A quadrilateral in the magnetic field B = 8

The vertices are (0, 0), (2, 0), (2, 2) and (0, 1). Bound the lowest eigenvalue λ₁ of the continuum (−i∇ − A)², with curl A = B and hard walls.

Bounds, including that on |A|, are rounded outwards (lower ones down, upper ones up). Percentages come from the printed bounds.

The flux is 8×3/2π = 3.82 quanta. Take A = B(0.1x − 0.6y + 0.4, 0.4x − 0.1y − 0.5).

corner | A/B | squared
(0, 0) | (0.4, −0.5) | 0.41
(2, 0) | (0.6, 0.3) | 0.45
(2, 2) | (−0.6, 0.1) | 0.37
(0, 1) | (−0.2, −0.6) | 0.4

So |A| ≤ 0.671B, and by the triangle inequality no √λₙ moves faster than 0.671 per unit of B. If the bound so carried for level n exceeds Ritz value n − 1, Lehmann–Goerisch restores tight lower bounds below n. Each step thus spends at least one level. At B = 0, where Lehmann–Goerisch starts the chain from Liu's bound on a higher level, 7.1751 ≤ λ₁ ≤ 7.1752. Each row carries one bound to the next field, checks it against the Ritz value below it, and encloses λ₁ there.

at the old B | new B | carried bound | Ritz | λ₁
λ₃₀ ≥ 152.9 | 0.05 | (√152.9 − 0.03355)² ≥ 152.0 | λ₂₉ ≤ 147.8 | 7.175 to 7.176
λ₂₉ ≥ 146.0 | 0.1 | (√146.0 − 0.03355)² ≥ 145.1 | λ₂₈ ≤ 140.9 | 7.175 to 7.176
λ₂₇ ≥ 137.0 | 0.35 | (√137.0 − 0.16775)² ≥ 133.1 | λ₂₆ ≤ 131.4 | 7.180 to 7.181
λ₂₄ ≥ 126.3 | 0.65 | (√126.3 − 0.2013)² ≥ 121.8 | λ₂₃ ≤ 120.0 | 7.193 to 7.194
λ₂₃ ≥ 118.8 | 0.85 | (√118.8 − 0.1342)² ≥ 115.8 | λ₂₂ ≤ 113.9 | 7.206 to 7.207
λ₂₁ ≥ 112.0 | 1.35 | (√112.0 − 0.3355)² ≥ 105.0 | λ₂₀ ≤ 104.0 | 7.255 to 7.256
λ₂₀ ≥ 103.0 | 1.65 | (√103.0 − 0.2013)² ≥ 98.95 | λ₁₉ ≤ 97.68 | 7.294 to 7.295
λ₁₈ ≥ 95.60 | 1.8 | (√95.60 − 0.10065)² ≥ 93.64 | λ₁₇ ≤ 92.63 | 7.316 to 7.317
λ₁₇ ≥ 92.13 | 2.05 | (√92.13 − 0.16775)² ≥ 88.93 | λ₁₆ ≤ 88.32 | 7.358 to 7.359
λ₁₆ ≥ 87.69 | 2.55 | (√87.69 − 0.3355)² ≥ 81.51 | λ₁₅ ≤ 80.71 | 7.458 to 7.460
λ₁₅ ≥ 80.48 | 2.95 | (√80.48 − 0.2684)² ≥ 75.73 | λ₁₄ ≤ 75.03 | 7.554 to 7.555
λ₁₄ ≥ 74.78 | 3.15 | (√74.78 − 0.1342)² ≥ 72.47 | λ₁₃ ≤ 71.77 | 7.606 to 7.607
λ₁₃ ≥ 71.54 | 3.55 | (√71.54 − 0.2684)² ≥ 67.07 | λ₁₂ ≤ 66.48 | 7.722 to 7.723
λ₁₂ ≥ 66.30 | 3.7 | (√66.30 − 0.10065)² ≥ 64.67 | λ₁₁ ≤ 64.02 | 7.768 to 7.769
λ₁₁ ≥ 63.91 | 4.6 | (√63.91 − 0.6039)² ≥ 54.61 | λ₁₀ ≤ 54.36 | 8.086 to 8.087
λ₉ ≥ 52.89 | 5.15 | (√52.89 − 0.36905)² ≥ 47.65 | λ₈ ≤ 47.37 | 8.311 to 8.313
λ₈ ≥ 47.28 | 5.8 | (√47.28 − 0.43615)² ≥ 41.47 | λ₇ ≤ 41.18 | 8.607 to 8.608
λ₇ ≥ 41.12 | 6.3 | (√41.12 − 0.3355)² ≥ 36.92 | λ₆ ≤ 36.75 | 8.856 to 8.857
λ₆ ≥ 36.67 | 7 | (√36.67 − 0.4697)² ≥ 31.20 | λ₅ ≤ 30.72 | 9.233 to 9.234
λ₅ ≥ 30.70 | 7.5 | (√30.70 − 0.3355)² ≥ 27.09 | λ₄ ≤ 26.88 | 9.522 to 9.523
λ₄ ≥ 26.85 | 8 | (√26.85 − 0.3355)² ≥ 23.48 | λ₃ ≤ 19.49 | 9.82778 to 9.82781

After 21 steps with 616 quintic functions (5.8 s), 9.82778 ≤ λ₁ ≤ 9.82781, a width of 0.0011% of the magnetic shift, which is about 9.82781 − 7.1751 = 2.65271. Also 13.72 ≤ λ₂ ≤ 13.73 and 19.48 ≤ λ₃ ≤ 19.49. The Landau bound λ₁ ≥ B reaches 81% of λ₁, and the diamagnetic bound, which is the field-free 7.1751, reaches 73%. Uncertified, the field-free state has the position covariance C ≈ [0.121, 0.0190; 0.0190, 0.0795], so its shift B² det C/tr C ≈ 2.96 in the best linear gauge is 1.12 times the true one.